The Neumann gap of a polyomino of 20 squares

· · A B · · ·
· C D E F G ·
· · H I J K L
M · N O · · ·
P Q R · · · ·
· S T · · · ·

With ∂ψ/∂n = 0 on the boundary of these 20 unit squares, the continuum −∇² has λ₁ = 0. Bound λ₂. Refine the bounds with high-order elements.

Bounds are rounded outwards (lower ones down, upper ones up). Widths come from the printed bounds.

Let m be the mean of ψ on a square. Over adjacent pairs, Σ(m − m′)² ≤ ∫|∇ψ|², and the variance within the squares is at most ∫|∇ψ|²/π². Adding the variances between and within them gives 1/λ₂ ≤ 1/a + 1/π², where a is the gap of the squares' graph Laplacian.

Dropping BE, EI, FJ, GK, NO and ST leaves a tree. Join every pair of squares by its path. By Cauchy–Schwarz, 20/a is at most the largest total length of the paths through one link.

link | smaller side | sizes | each side's summed distances to it | total length
HN | MNPQRST | 7, 13 | 15, 29 | 7×13 + 13×15 + 7×29 = 489
NR | MPQRST | 6, 14 | 9, 42 | 6×14 + 14×9 + 6×42 = 462
DH | ABCDEFG | 7, 13 | 10, 34 | 7×13 + 13×10 + 7×34 = 459
HI | IJKLO | 5, 15 | 7, 39 | 5×15 + 15×7 + 5×39 = 375
QR | MPQS | 4, 16 | 4, 57 | 4×16 + 16×4 + 4×57 = 356
IJ | JKL | 3, 17 | 3, 55 | 3×17 + 17×3 + 3×55 = 267
DE | EFG | 3, 17 | 3, 51 | 3×17 + 17×3 + 3×51 = 255
PQ | MP | 2, 18 | 1, 74 | 2×18 + 18×1 + 2×74 = 202
JK | KL | 2, 18 | 1, 72 | 2×18 + 18×1 + 2×72 = 198
EF | FG | 2, 18 | 1, 68 | 2×18 + 18×1 + 2×68 = 190
AD | AB | 2, 18 | 1, 54 | 2×18 + 18×1 + 2×54 = 162
MP | M | 1, 19 | 0, 92 | 19 + 92 = 111
KL | L | 1, 19 | 0, 90 | 19 + 90 = 109
FG | G | 1, 19 | 0, 86 | 19 + 86 = 105
QS | S | 1, 19 | 0, 76 | 19 + 76 = 95
AB | B | 1, 19 | 0, 72 | 19 + 72 = 91
RT | T | 1, 19 | 0, 64 | 19 + 64 = 83
IO | O | 1, 19 | 0, 60 | 19 + 60 = 79
CD | C | 1, 19 | 0, 56 | 19 + 56 = 75

So a ≥ 20/489 and λ₂ ≥ 0.0407. The full Laplacian has the diagonal (2, 2, 1, 4, 4, 3, 2, 3, 4, 3, 3, 1, 1, 3, 2, 2, 3, 3, 2, 2). With 0.0928 taken off it, the pivots are 1.91, 1.38, 0.907, 2.08, 2.27, 2.47, 1.50, 2.19, 2.52, 1.69, 1.13, 0.022, 0.907, −3.52, 12.9, 0.805, 1.66, 2.14, 1.14, 0.00024. Only N's is negative, so a > 0.0928 and λ₂ ≥ 0.0919. From above, try a bilinear ψ with these corner values:

  ·   ·  −8  −8  −8   ·   ·   ·
  ·  −7  −7  −7  −8  −9 −10   ·
  ·  −7  −5  −5  −7  −9 −10 −11
 19  19   0  −1  −4  −9 −11 −11
 18  17   9   4  −1   ·   ·   ·
 18  15  13  12   ·   ·   ·   ·
  ·  15  14  14   ·   ·   ·   ·

Summed from A to T, ∫|∇ψ|² = (6 + 4 + 16 + 24 + 28 + 16 + 6 + 124 + 112 + 96 + 16 + 4 + 16 + 364 + 196 + 34 + 192 + 286 + 16 + 16)/6 = 262, ∫ψ² = (2028 + 2164 + 1528 + 1308 + 1654 + 2458 + 3252 + 334 + 706 + 1938 + 3430 + 4162 + 11998 + 502 + 106 + 10420 + 6648 + 3388 + 7318 + 6328)/36 = 11945/6 and ∫ψ = 5/4. Without its mean, ψ gives λ₂ ≤ 0.132. On triangles of diameter h, Crouzeix–Raviart elements with Liu's correction, and conforming linear ones, give these lower and upper bounds:

h | edges | lower | upper | width/upper | time
1 | 135 | 0.102 | 0.134 | 24% | 10 ms
1/2 | 510 | 0.110 | 0.123 | 11% | 20 ms
1/4 | 1980 | 0.1140 | 0.1188 | 4.0% | 50 ms
1/8 | 7800 | 0.1153 | 0.1173 | 1.7% | 0.4 s (also bounding λ₃ to λ₆)

The finest mesh also proves λ₃ ≥ ρ = 0.358. For a normalized trial state u of energy Λ < ρ and a field σ with div σ = −Λu and σ·n = 0 on the walls, let η² = ∫|σ − ∇u|². Lehmann–Goerisch gives 1/λ₂ ≤ 1/Λ + ρη²/(Λ²(ρ − Λ)).

degree | triangles | η² | lower | upper Λ | width/upper | time
2 | 80 | 0.00374 | 0.1135 | 0.11894 | 4.6% | 20 ms
3 | 296, graded | 4.73×10⁻⁵ | 0.116276 | 0.116347 | 0.061% | 50 ms
4 | 512, graded | 1.31×10⁻⁶ | 0.1163112 | 0.11631324 | 0.0018% | 0.1 s